Example 1. Bounds on the energy as C5–H12 and C5–H13 change: spiropentane, in the valence orbitals of 6-31G

Spiropentane (C₅H₈, SMILES C1CC12CC2, with its heavy atoms numbered from the left). Its nuclei are fixed at these points, in Å:
C1 1.27 −0.011 0.757
C2 1.27 −0.011 −0.757
C3 0 0 0
C4 −1.263 0.768 0
C5 −1.276 −0.746 0
H6 1.562 −0.919 1.266
H7 1.578 0.89 1.266
H8 1.578 0.89 −1.266
H9 1.562 −0.919 −1.266
H10 −1.558 1.281 0.905
H11 −1.558 1.281 −0.905
H12 −1.581 −1.252 −0.905
H13 −1.581 −1.252 0.905
We keep 28 electrons in 28 localized RHF/6-31G valence orbitals, freeze 10 core electrons and leave out everything beyond the span of the intrinsic atomic orbitals (built on a minimal ANO-RCC basis). They are 14 filled and 14 empty valence. We vary C5–H12 and C5–H13, and find the orbitals anew at each point.

At each point H is the Hamiltonian in those orbitals, defined by its integrals rounded to doubles, and E₀ is its lowest singlet energy, in this finite basis and not the continuum. Energies are in millihartree, measured from −193.83128 hartree. Hartree–Fock means the solution that our iterations reach, which need not be the lowest. Bounds are proved, rounding errors included, and other numbers are only computed. The bounds are rounded outwards, and the windows between them come from the printed numbers. A solve can stop short of its optimum, usually by under 0.1 millihartree, so two solves of the same program can differ slightly.

A lower bound L comes from a semidefinite program that writes H − L as a sum of squares, plus terms that vanish at this electron number and spin. The P, Q and G conditions supply the squares O†O in which O is a sum of terms a_p a_q (P), of terms a†_p a†_q (Q), or of terms a†_p a_q and a constant (G). The T2′ condition supplies (C + u)†(C + u) + (C + v)(C + v)†, whose three-body parts cancel. Here C is a sum of cubic terms a†_p a_q a_r, and u and v are sums of single annihilators. The T1 condition supplies C†C + CC† with C a sum of terms a_p a_q a_r. For a singlet, T1 and T2′ each split by the spin of C, into a doublet and a quartet part. The quartet part of T2′ has no u or v, so it is plain T2. The dual program minimizes the energy over one- and two-electron density matrices that give the vanishing terms a zero mean and no allowed square a negative one. No real state need have these relaxed density matrices. A square's mean is a quadratic form in its coefficients, so each condition says that this form's matrix has no negative eigenvalue. To write it, we normal-order the terms with respect to Hartree–Fock, and count distinct products of spin-orbital operators as orthonormal.

In the tables of lower bounds, each row adds its own conditions to P, Q and G. T2′ there means its doublet part. Some rows restrict the index triples pqr of C, but not u and v. Occupied means filled in Hartree–Fock. Before the bound comes the lowest eigenvalue of the added matrix at the relaxed density matrices of P, Q and G, in thousandths. A negative eigenvalue is a violation, and any above −0.05 is shown as 0. The charge is the net charge of H12 and H13, from intrinsic atomic orbitals (built on a minimal ANO-RCC basis), with each outer orbital counted on its own atom.

Upper bounds come from selected-CI trial states of up to about a million determinants. For each state we try two or more choices of orbitals and starting point, suggested by a rough solve with the whole T2′ doublet, and keep the most promising. The number in brackets after each upper bound is the state's second-order perturbation correction, which estimates how far the bound is from the truth, unless the search has missed a lower state. Where a second-order correction has too many terms to sum, we estimate it from a random sample of them. After the rough solve, each solve starts near the trial state's density matrices or from an earlier solution, so a relaxed value that hardly affects the lower bound can stay too close to the trial state's.

To gauge the correlation, we look at some of the strongest pair excitations, which move both electrons of a filled orbital i to an empty one a. Each couples to Hartree–Fock by K = (ia|ia) and lies Δ above it, so mixing in that one alone changes the energy by Δ/2 − √(Δ²/4 + K²). We also test some standard approximations, for the same H, against the bounds, and round them towards the bounds. The Hartree–Fock and coupled-cluster equations have several solutions, and we give the ones that our iterations reach. Our Hartree–Fock solution need not be the lowest, and the approximations' errors depend on it. A leading U means that the method starts from unrestricted Hartree–Fock. Such a method mixes spins, so it may describe a lower state of another spin. We seek an unrestricted Hartree–Fock solution from ten random starts, go on with the most promising, and give it wherever it converges to more than 0.1 below the restricted one. We discard a search that doesn't converge, even if it has already gone far lower.

At 1.08 Å.
Hartree–Fock gives 0.0.
Pair excitations: σ(C4–C5) → σ*(C4–C5) has K = 150 and Δ = 1573, which give −14.2; σ(C4–H10) → σ*(C4–H10) has K = 158 and Δ = 1756, which give −14.1.
Approximations: MP2 −255.6, CCSD −324.5, CCSD(T) −327.4.
The trial state has the natural occupations …, 1.96, 1.96, 0.04, 0.04, … and the charge 0.21, and gives E₀ ≤ −325.0 (−2.7).
conditions | T2′ triples | lowest eigenvalue | E₀ ≥ | window | relaxed charge
P, Q and G alone | 0 | – | −468.8 | 143.8 | 0.21
T2 quartet | – | −12.9 | −401.3 | 76.3 | 0.21
T2′ with at least two indices occupied | 10976 | −46.3 | −360.7 | 35.7 | 0.21
T2′ with at least one index occupied | 19208 | −51.3 | −333.7 | 8.7 | 0.21
T2′ in full | 21952 | −56.8 | −331.6 | 6.6 | 0.21
Too high: MP2 by at least 69.4 and CCSD by at least 0.5. Between the bounds or within 0.1 of them: CCSD(T).

At 1.25 Å, where the nuclei that differ from the full geometry above are at H12 −1.628 −1.331 −1.046; H13 −1.628 −1.331 1.046.
Hartree–Fock gives 31.5.
Pair excitations: σ(C5–H12) → σ*(C5–H12) has K = 160 and Δ = 1370, which give −18.4; σ(C1–C2) → σ*(C1–C2) has K = 150 and Δ = 1570, which give −14.2.
Approximations: MP2 −232.6, CCSD −304.8, CCSD(T) −308.0.
The trial state has the natural occupations …, 1.96, 1.96, 0.04, 0.04, … and the charge 0.15, and gives E₀ ≤ −305.2 (−3.1).
conditions | T2′ triples | lowest eigenvalue | E₀ ≥ | window | relaxed charge
P, Q and G alone | 0 | – | −453.6 | 148.4 | 0.14
T2 quartet | – | −15.7 | −384.8 | 79.6 | 0.14
T2′ with at least two indices occupied | 10976 | −49.1 | −343.3 | 38.1 | 0.14
T2′ with at least one index occupied | 19208 | −55.0 | −314.8 | 9.6 | 0.15
T2′ in full | 21952 | −60.5 | −312.5 | 7.3 | 0.15
Too high: MP2 by at least 72.6 and CCSD by at least 0.4. Between the bounds or within 0.1 of them: CCSD(T).

At 1.50 Å, where the nuclei that differ from the full geometry above are at H12 −1.699 −1.448 −1.256; H13 −1.699 −1.448 1.256.
Hartree–Fock gives 125.8.
Pair excitations: σ(C5–H12) → σ*(C5–H12) has K = 161 and Δ = 973, which give −25.9; σ(C1–C2) → σ*(C1–C2) has K = 150 and Δ = 1564, which give −14.3.
Approximations: MP2 −152.1, CCSD −230.0, CCSD(T) −234.0.
The trial state has the natural occupations …, 1.94, 1.93, 0.07, 0.06, … and the charge 0.06, and gives E₀ ≤ −230.7 (−3.8).
conditions | T2′ triples | lowest eigenvalue | E₀ ≥ | window | relaxed charge
P, Q and G alone | 0 | – | −386.0 | 155.3 | 0.05
T2 quartet | – | −18.6 | −316.8 | 86.1 | 0.05
T2′ with at least two indices occupied | 10976 | −52.6 | −273.9 | 43.2 | 0.05
T2′ with at least one index occupied | 19208 | −59.8 | −242.0 | 11.3 | 0.06
T2′ in full | 21952 | −65.1 | −239.4 | 8.7 | 0.06
Too high: MP2 by at least 78.6 and CCSD by at least 0.7. Between the bounds or within 0.1 of them: CCSD(T).

At 1.85 Å, where the nuclei that differ from the full geometry above are at H12 −1.798 −1.613 −1.549; H13 −1.798 −1.613 1.549.
Hartree–Fock gives 262.5, and unrestricted 246.5 with ⟨S²⟩ = 0.73.
Pair excitations: σ(C5–H13) → σ*(C5–H13) has K = 160 and Δ = 644, which give −37.6; σ(C1–C2) → σ*(C1–C2) has K = 151 and Δ = 1555, which give −14.5.
Approximations: MP2 −36.2, CCSD −124.1, CCSD(T) −130.5, UMP2 −11.7, UCCSD −123.6, UCCSD(T) −130.1.
The trial state has the natural occupations …, 1.88, 1.85, 0.16, 0.11, … and the charge −0.04, and gives E₀ ≤ −126.2 (−4.9).
conditions | T2′ triples | lowest eigenvalue | E₀ ≥ | window | relaxed charge
P, Q and G alone | 0 | – | −292.6 | 166.4 | −0.06
T2 quartet | – | −20.9 | −223.4 | 97.2 | −0.06
T2′ with at least two indices occupied | 10976 | −55.2 | −180.3 | 54.1 | −0.05
T2′ with at least one index occupied | 19208 | −66.8 | −141.3 | 15.1 | −0.04
T2′ in full | 21952 | −72.3 | −137.7 | 11.5 | −0.04
Too high: MP2 by at least 90.0, CCSD by at least 2.1, UMP2 by at least 114.5 and UCCSD by at least 2.6. Between the bounds or within 0.1 of them: CCSD(T) and UCCSD(T).

At 2.20 Å, where the nuclei that differ from the full geometry above are at H12 −1.896 −1.776 −1.841; H13 −1.896 −1.776 1.841.
Hartree–Fock gives 373.0, and unrestricted 288.7 with ⟨S²⟩ = 1.27.
Pair excitations: σ(C5–H12) → σ*(H12–C5–H13) has K = 111 and Δ = 469, which give −24.9; σ(C1–C2) → σ*(C1–C2) has K = 151 and Δ = 1546, which give −14.6.
Approximations: MP2 53.5, CCSD −46.0, CCSD(T) −57.7, UMP2 47.4, UCCSD −45.5, UCCSD(T) −53.9.
The trial state has the natural occupations …, 1.80, 1.71, 0.32, 0.18, … and the charge −0.08, and gives E₀ ≤ −51.4 (−7.1).
conditions | T2′ triples | lowest eigenvalue | E₀ ≥ | window | relaxed charge
P, Q and G alone | 0 | – | −228.8 | 177.4 | −0.11
T2 quartet | – | −27.0 | −159.3 | 107.9 | −0.10
T2′ with at least two indices occupied | 10976 | −57.4 | −118.6 | 67.2 | −0.09
T2′ with at least one index occupied | 19208 | −81.2 | −71.7 | 20.3 | −0.08
T2′ in full | 21952 | −87.3 | −67.1 | 15.7 | −0.08
Too high: MP2 by at least 104.9, CCSD by at least 5.4, UMP2 by at least 98.8 and UCCSD by at least 5.9. Between the bounds or within 0.1 of them: CCSD(T) and UCCSD(T).

At 2.70 Å, where the nuclei that differ from the full geometry above are at H12 −2.038 −2.01 −2.26; H13 −2.038 −2.01 2.26.
Hartree–Fock gives 478.8, and unrestricted 306.6 with ⟨S²⟩ = 1.42.
Pair excitations: σ(H12–C5–H13) → σ*(H12–C5–H13) has K = 162 and Δ = 127, which give −110.5; σ(C1–C2) → σ*(C1–C2) has K = 151 and Δ = 1538, which give −14.7.
Approximations: MP2 129.0, CCSD 3.6, CCSD(T) −13.3, UMP2 70.2, UCCSD 2.5, UCCSD(T) −2.3.
The trial state has the natural occupations …, 1.81, 1.32, 0.69, 0.19, … and the charge −0.06, and gives E₀ ≤ 1.8 (−7.5).
conditions | T2′ triples | lowest eigenvalue | E₀ ≥ | window | relaxed charge
P, Q and G alone | 0 | – | −180.6 | 182.4 | −0.09
T2 quartet | – | −36.6 | −111.9 | 113.7 | −0.08
T2′ with at least two indices occupied | 10976 | −59.8 | −74.2 | 76.0 | −0.07
T2′ with at least one index occupied | 19208 | −90.8 | −21.4 | 23.2 | −0.06
T2′ in full | 21952 | −98.2 | −15.9 | 17.7 | −0.06
Too high: MP2 by at least 127.2, CCSD by at least 1.8, UMP2 by at least 68.4 and UCCSD by at least 0.7. Between the bounds or within 0.1 of them: CCSD(T) and UCCSD(T).

The best bounds put the energy relative to 1.08 Å in these intervals.
point | at least | at most
1.25 Å | 12.5 | 26.4
1.50 Å | 85.6 | 100.9
1.85 Å | 187.3 | 205.4
2.20 Å | 257.9 | 280.2
2.70 Å | 309.1 | 333.4
They prove that 1.08 Å is the lowest of these points.

Example 2. Bounds on the energy as C5–H13 changes: spiropentane, in the valence orbitals of 6-31G

The definitions and methods carry over from above, with every symbol now referring to this example.

Spiropentane (C₅H₈, SMILES C1CC12CC2, with its heavy atoms numbered from the left). Its nuclei are fixed at these points, in Å:
C1 0.501 −0.578 −1.265
C2 −0.499 0.558 −1.274
C3 0 0 0
C4 0.567 0.51 1.266
C5 −0.569 −0.49 1.273
H6 0.159 −1.561 −1.557
H7 1.517 −0.365 −1.566
H8 −0.157 1.536 −1.582
H9 −1.514 0.34 −1.574
H10 1.547 0.17 1.57
H11 0.351 1.528 1.558
H12 −1.55 −0.146 1.57
H13 −0.354 −1.503 1.581
We keep 28 electrons in 28 localized RHF/6-31G valence orbitals, freeze 10 core electrons and leave out everything beyond the span of the intrinsic atomic orbitals (built on a minimal ANO-RCC basis). They are 14 filled and 14 empty valence. We vary C5–H13, and find the orbitals anew at each point.

Energies are in millihartree, measured from −193.83126 hartree.

Our Hartree–Fock solution need not be the lowest, and the approximations' errors depend on it.

At 1.08 Å.
Hartree–Fock gives 0.0.
Pair excitations: σ(C1–C2) → σ*(C1–C2) has K = 150 and Δ = 1574, which give −14.2; σ(C5–H12) → σ*(C5–H12) has K = 158 and Δ = 1756, which give −14.1.
Approximations: MP2 −255.5, CCSD −324.5, CCSD(T) −327.3.
The trial state has the natural occupations …, 1.97, 1.96, 0.04, 0.04, …, and gives E₀ ≤ −324.9 (−2.7).
conditions | T2′ triples | lowest eigenvalue | E₀ ≥ | window
P, Q and G alone | 0 | – | −468.7 | 143.8
T1 | – | −13.5 | −395.1 | 70.2
T2 quartet | – | −12.9 | −401.2 | 76.3
T2′ with p empty and q and r occupied, or the reverse | 5488 | −35.6 | −380.7 | 55.8
T2′ with at least two indices occupied | 10976 | −46.3 | −360.6 | 35.7
T2′ with at least one index occupied | 19208 | −51.3 | −333.6 | 8.7
T2′ in full | 21952 | −56.8 | −331.5 | 6.6
Too high: MP2 by at least 69.4 and CCSD by at least 0.4. Between the bounds or within 0.1 of them: CCSD(T).

At 1.25 Å, where the nuclei that differ from the full geometry above are at H13 −0.321 −1.662 1.63.
Hartree–Fock gives 15.7.
Pair excitations: σ(C5–H13) → σ*(C5–H13) has K = 160 and Δ = 1359, which give −18.6; σ(C1–C2) → σ*(C1–C2) has K = 150 and Δ = 1573, which give −14.2.
Approximations: MP2 −244.1, CCSD −314.6, CCSD(T) −317.7.
The trial state has the natural occupations …, 1.96, 1.96, 0.04, 0.04, …, and gives E₀ ≤ −315.1 (−3.0).
conditions | T2′ triples | lowest eigenvalue | E₀ ≥ | window
P, Q and G alone | 0 | – | −461.1 | 146.0
T1 | – | −14.6 | −386.8 | 71.7
T2 quartet | – | −14.0 | −393.0 | 77.9
T2′ with p empty and q and r occupied, or the reverse | 5488 | −36.8 | −372.4 | 57.3
T2′ with at least two indices occupied | 10976 | −47.7 | −351.9 | 36.8
T2′ with at least one index occupied | 19208 | −53.1 | −324.2 | 9.1
T2′ in full | 21952 | −58.5 | −322.0 | 6.9
Too high: MP2 by at least 71.0 and CCSD by at least 0.5. Between the bounds or within 0.1 of them: CCSD(T).

At 1.50 Å, where the nuclei that differ from the full geometry above are at H13 −0.271 −1.896 1.701.
Hartree–Fock gives 62.0.
Pair excitations: σ(C5–H13) → σ*(C5–H13) has K = 161 and Δ = 960, which give −26.3; σ(C1–C2) → σ*(C1–C2) has K = 150 and Δ = 1570, which give −14.2.
Approximations: MP2 −204.3, CCSD −277.9, CCSD(T) −281.2.
The trial state has the natural occupations …, 1.96, 1.94, 0.06, 0.04, …, and gives E₀ ≤ −278.4 (−3.2).
conditions | T2′ triples | lowest eigenvalue | E₀ ≥ | window
P, Q and G alone | 0 | – | −427.2 | 148.8
T1 | – | −15.6 | −352.7 | 74.3
T2 quartet | – | −15.0 | −359.2 | 80.8
T2′ with p empty and q and r occupied, or the reverse | 5488 | −37.6 | −338.9 | 60.5
T2′ with at least two indices occupied | 10976 | −48.7 | −317.5 | 39.1
T2′ with at least one index occupied | 19208 | −55.2 | −288.3 | 9.9
T2′ in full | 21952 | −60.1 | −285.9 | 7.5
Too high: MP2 by at least 74.1 and CCSD by at least 0.5. Between the bounds or within 0.1 of them: CCSD(T).

At 1.85 Å, where the nuclei that differ from the full geometry above are at H13 −0.201 −2.225 1.8.
Hartree–Fock gives 130.0, and unrestricted 124.1 with ⟨S²⟩ = 0.35.
Pair excitations: σ(C5–H13) → σ*(C5–H13) has K = 161 and Δ = 638, which give −38.3; σ(C4–C5) → σ*(C4–C5) has K = 151 and Δ = 1583, which give −14.3.
Approximations: MP2 −146.1, CCSD −225.1, CCSD(T) −229.3, UMP2 −133.9, UCCSD −224.8, UCCSD(T) −228.9.
The trial state has the natural occupations …, 1.96, 1.87, 0.13, 0.04, …, and gives E₀ ≤ −226.1 (−4.0).
conditions | T2′ triples | lowest eigenvalue | E₀ ≥ | window
P, Q and G alone | 0 | – | −379.1 | 153.0
T1 | – | −16.1 | −304.2 | 78.1
T2 quartet | – | −15.4 | −311.4 | 85.3
T2′ with p empty and q and r occupied, or the reverse | 5488 | −38.2 | −292.8 | 66.7
T2′ with at least two indices occupied | 10976 | −49.6 | −269.2 | 43.1
T2′ with at least one index occupied | 19208 | −57.5 | −237.2 | 11.1
T2′ in full | 21952 | −62.0 | −234.5 | 8.4
Too high: MP2 by at least 80.0, CCSD by at least 1.0, UMP2 by at least 92.2 and UCCSD by at least 1.3. Between the bounds or within 0.1 of them: CCSD(T) and UCCSD(T).

At 2.20 Å, where the nuclei that differ from the full geometry above are at H13 −0.132 −2.552 1.901.
Hartree–Fock gives 187.1, and unrestricted 150.3 with ⟨S²⟩ = 0.73.
Pair excitations: σ(C5–H13) → σ*(C5–H13) has K = 161 and Δ = 479, which give −49.1; σ(C4–C5) → σ*(C4–C5) has K = 152 and Δ = 1578, which give −14.5.
Approximations: MP2 −99.7, CCSD −185.3, CCSD(T) −191.1, UMP2 −97.9, UCCSD −184.6, UCCSD(T) −189.8.
The trial state has the natural occupations …, 1.96, 1.77, 0.24, 0.04, …, and gives E₀ ≤ −187.3 (−4.6).
conditions | T2′ triples | lowest eigenvalue | E₀ ≥ | window
P, Q and G alone | 0 | – | −344.2 | 156.9
T1 | – | −16.4 | −268.6 | 81.3
T2 quartet | – | −15.4 | −276.3 | 89.0
T2′ with p empty and q and r occupied, or the reverse | 5488 | −38.3 | −261.3 | 74.0
T2′ with at least two indices occupied | 10976 | −50.5 | −234.9 | 47.6
T2′ with at least one index occupied | 19208 | −59.1 | −199.8 | 12.5
T2′ in full | 21952 | −64.0 | −196.7 | 9.4
Too high: MP2 by at least 87.6, CCSD by at least 2.0, UMP2 by at least 89.4 and UCCSD by at least 2.7. Between the bounds or within 0.1 of them: CCSD(T) and UCCSD(T).

At 2.75 Å, where the nuclei that differ from the full geometry above are at H13 −0.022 −3.068 2.057.
Hartree–Fock gives 254.0, and unrestricted 165.2 with ⟨S²⟩ = 0.93.
Pair excitations: σ(C5–H13) → σ*(C5–H13) has K = 164 and Δ = 380, which give −61.0; σ(C4–C5) → σ*(C4–C5) has K = 152 and Δ = 1566, which give −14.6.
Approximations: MP2 −52.7, CCSD −148.9, CCSD(T) −159.0, UMP2 −79.3, UCCSD −150.3, UCCSD(T) −155.0.
The trial state has the natural occupations …, 1.96, 1.55, 0.45, 0.04, …, and gives E₀ ≤ −152.7 (−5.6).
conditions | T2′ triples | lowest eigenvalue | E₀ ≥ | window
P, Q and G alone | 0 | – | −313.4 | 160.7
T1 | – | −16.9 | −237.2 | 84.5
T2 quartet | – | −19.1 | −245.3 | 92.6
T2′ with p empty and q and r occupied, or the reverse | 5488 | −37.7 | −236.8 | 84.1
T2′ with at least two indices occupied | 10976 | −51.1 | −206.2 | 53.5
T2′ with at least one index occupied | 19208 | −62.3 | −167.2 | 14.5
T2′ in full | 21952 | −67.0 | −163.7 | 11.0
Too high: MP2 by at least 100.0, CCSD by at least 3.8, UMP2 by at least 73.4 and UCCSD by at least 2.4. Between the bounds or within 0.1 of them: CCSD(T) and UCCSD(T).

The best bounds put the energy relative to 1.08 Å in these intervals.
point | at least | at most
1.25 Å | 2.9 | 16.4
1.50 Å | 39.0 | 53.1
1.85 Å | 90.4 | 105.4
2.20 Å | 128.2 | 144.2
2.75 Å | 161.2 | 178.8
They prove that 1.08 Å is the lowest of these points.

Example 3. Bounds on the energy as the distance changes: acetylene beside beryllium dihydride, 4.40 Å apart (singlet), in the valence orbitals of 6-31G

The definitions and methods carry over from above, with every symbol now referring to this example.

Acetylene beside beryllium dihydride, stacked in parallel 4.40 Å apart (atoms 1 to 4 are the first one's). Its nuclei are fixed at these points, in Å:
C1 0 0.597 −1.32
C2 0 −0.597 −1.32
H3 0 1.647 −1.32
H4 0 −1.647 −1.32
Be 0 0 3.08
H6 0 −1.279 3.08
H7 0 1.279 3.08
We keep 14 electrons in 16 localized RHF/6-31G valence orbitals, freeze 6 core electrons and leave out everything beyond the span of the intrinsic atomic orbitals (built on a minimal ANO-RCC basis, with the valence p shell on Be). They are 7 filled and 9 empty valence. We vary the distance, and find the orbitals anew at each point.

Energies are in millihartree, measured from −92.55158 hartree.

In the tables of lower bounds, each row adds its own conditions to P, Q and G. Before the bound comes the lowest eigenvalue of the added matrix at the relaxed density matrices of P, Q and G (in the last row, of T1 and the T2 quartet at those of T2′), in thousandths.

Our Hartree–Fock solution need not be the lowest, and the approximations' errors depend on it.

At 4.40 Å.
Hartree–Fock gives 0.0.
Pair excitations: πx(C1–C2) → πx*(C1–C2) has K = 140 and Δ = 764, which give −24.8; πz(C1–C2) → πz*(C1–C2) has K = 140 and Δ = 765, which give −24.8.
Approximations: MP2 −147.1, CCSD −174.4, CCSD(T) −175.2.
The trial state has the natural occupations …, 1.93, 1.93, 0.07, 0.07, …, and gives E₀ ≤ −176.5 (0.00).
conditions | T2′ triples | lowest eigenvalue | E₀ ≥ | window
P, Q and G alone | 0 | – | −207.7 | 31.2
T2 quartet | – | −10.2 | −191.0 | 14.5
T2′ with at least two indices occupied | 1666 | −22.7 | −185.1 | 8.6
T2′ with at least one index occupied | 3367 | −31.0 | −178.2 | 1.7
T2′ in full | 4096 | −32.1 | −177.7 | 1.2
T2′, T1 and the T2 quartet | – | 0 | −177.7 | 1.2
Too high: MP2 by at least 29.4, CCSD by at least 2.1 and CCSD(T) by at least 1.3.

At 3.40 Å, where the nuclei that differ from the full geometry above are at Be 0 0 2.08; H6 0 −1.279 2.08; H7 0 1.279 2.08.
Hartree–Fock gives −1.3.
Pair excitations: πx(C1–C2) → πx*(C1–C2) has K = 140 and Δ = 764, which give −24.8; π(C1–C2) → πz*(C1–C2) has K = 139 and Δ = 770, which give −24.3.
Approximations: MP2 −148.7, CCSD −175.9, CCSD(T) −176.7.
The trial state has the natural occupations …, 1.93, 1.93, 0.07, 0.07, …, and gives E₀ ≤ −178.1 (−0.01).
conditions | T2′ triples | lowest eigenvalue | E₀ ≥ | window
P, Q and G alone | 0 | – | −211.9 | 33.8
T2 quartet | – | −10.8 | −194.4 | 16.3
T2′ with at least two indices occupied | 1666 | −22.2 | −187.9 | 9.8
T2′ with at least one index occupied | 3367 | −29.0 | −179.9 | 1.8
T2′ in full | 4096 | −30.6 | −179.4 | 1.3
T2′, T1 and the T2 quartet | – | 0 | −179.4 | 1.3
Too high: MP2 by at least 29.4, CCSD by at least 2.2 and CCSD(T) by at least 1.4.

At 2.70 Å, where the nuclei that differ from the full geometry above are at Be 0 0 1.38; H6 0 −1.279 1.38; H7 0 1.279 1.38.
Hartree–Fock gives 1.5.
Pair excitations: πx(C1–C2) → πx*(C1–C2) has K = 140 and Δ = 767, which give −24.8; π(C1–C2) → π*(C1–C2) has K = 138 and Δ = 789, which give −23.4.
Approximations: MP2 −147.3, CCSD −174.0, CCSD(T) −175.1.
The trial state has the natural occupations …, 1.93, 1.93, 0.07, 0.07, …, and gives E₀ ≤ −176.4 (0.00).
conditions | T2′ triples | lowest eigenvalue | E₀ ≥ | window
P, Q and G alone | 0 | – | −215.7 | 39.3
T2 quartet | – | −11.7 | −196.6 | 20.2
T2′ with at least two indices occupied | 1666 | −22.7 | −188.7 | 12.3
T2′ with at least one index occupied | 3367 | −29.3 | −178.6 | 2.2
T2′ in full | 4096 | −31.8 | −177.9 | 1.5
T2′, T1 and the T2 quartet | – | −0.1 | −177.9 | 1.5
Too high: MP2 by at least 29.1, CCSD by at least 2.4 and CCSD(T) by at least 1.3.

At 2.20 Å, where the nuclei that differ from the full geometry above are at Be 0 0 0.88; H6 0 −1.279 0.88; H7 0 1.279 0.88.
Hartree–Fock gives 16.6.
Pair excitations: πx(C1–C2) → πx*(C1–C2) has K = 139 and Δ = 773, which give −24.2; π(C1–C2) → π*(C1–C2) has K = 135 and Δ = 837, which give −21.2.
Approximations: MP2 −133.9, CCSD −160.4, CCSD(T) −161.9.
The trial state has the natural occupations …, 1.93, 1.93, 0.07, 0.07, …, and gives E₀ ≤ −163.2 (−0.01).
conditions | T2′ triples | lowest eigenvalue | E₀ ≥ | window
P, Q and G alone | 0 | – | −209.3 | 46.1
T2 quartet | – | −12.2 | −188.2 | 25.0
T2′ with at least two indices occupied | 1666 | −25.0 | −178.7 | 15.5
T2′ with at least one index occupied | 3367 | −29.1 | −165.9 | 2.7
T2′ in full | 4096 | −31.7 | −164.9 | 1.7
T2′, T1 and the T2 quartet | – | −0.1 | −164.9 | 1.7
Too high: MP2 by at least 29.3, CCSD by at least 2.8 and CCSD(T) by at least 1.3.

At 1.90 Å, where the nuclei that differ from the full geometry above are at Be 0 0 0.58; H6 0 −1.279 0.58; H7 0 1.279 0.58.
Hartree–Fock gives 43.9.
Pair excitations: πx(C1–C2) → πx*(C1–C2) has K = 138 and Δ = 781, which give −23.7; σ(C1–H3) → σ*(C1–H3) has K = 160 and Δ = 1909, which give −13.3.
Approximations: MP2 −108.3, CCSD −134.9, CCSD(T) −136.8.
The trial state has the natural occupations …, 1.93, 1.93, 0.07, 0.06, …, and gives E₀ ≤ −138.1 (−0.03).
conditions | T2′ triples | lowest eigenvalue | E₀ ≥ | window
P, Q and G alone | 0 | – | −189.7 | 51.6
T2 quartet | – | −12.2 | −167.0 | 28.9
T2′ with at least two indices occupied | 1666 | −27.9 | −156.2 | 18.1
T2′ with at least one index occupied | 3367 | −31.9 | −141.2 | 3.1
T2′ in full | 4096 | −35.2 | −140.0 | 1.9
T2′, T1 and the T2 quartet | – | −0.1 | −140.0 | 1.9
Too high: MP2 by at least 29.8, CCSD by at least 3.2 and CCSD(T) by at least 1.3.

The best bounds put the energy relative to 4.40 Å in these intervals.
point | at least | at most
3.40 Å | −2.9 | −0.4
2.70 Å | −1.4 | 1.3
2.20 Å | 11.6 | 14.5
1.90 Å | 36.5 | 39.6
They prove that 3.40 Å is the lowest of these points.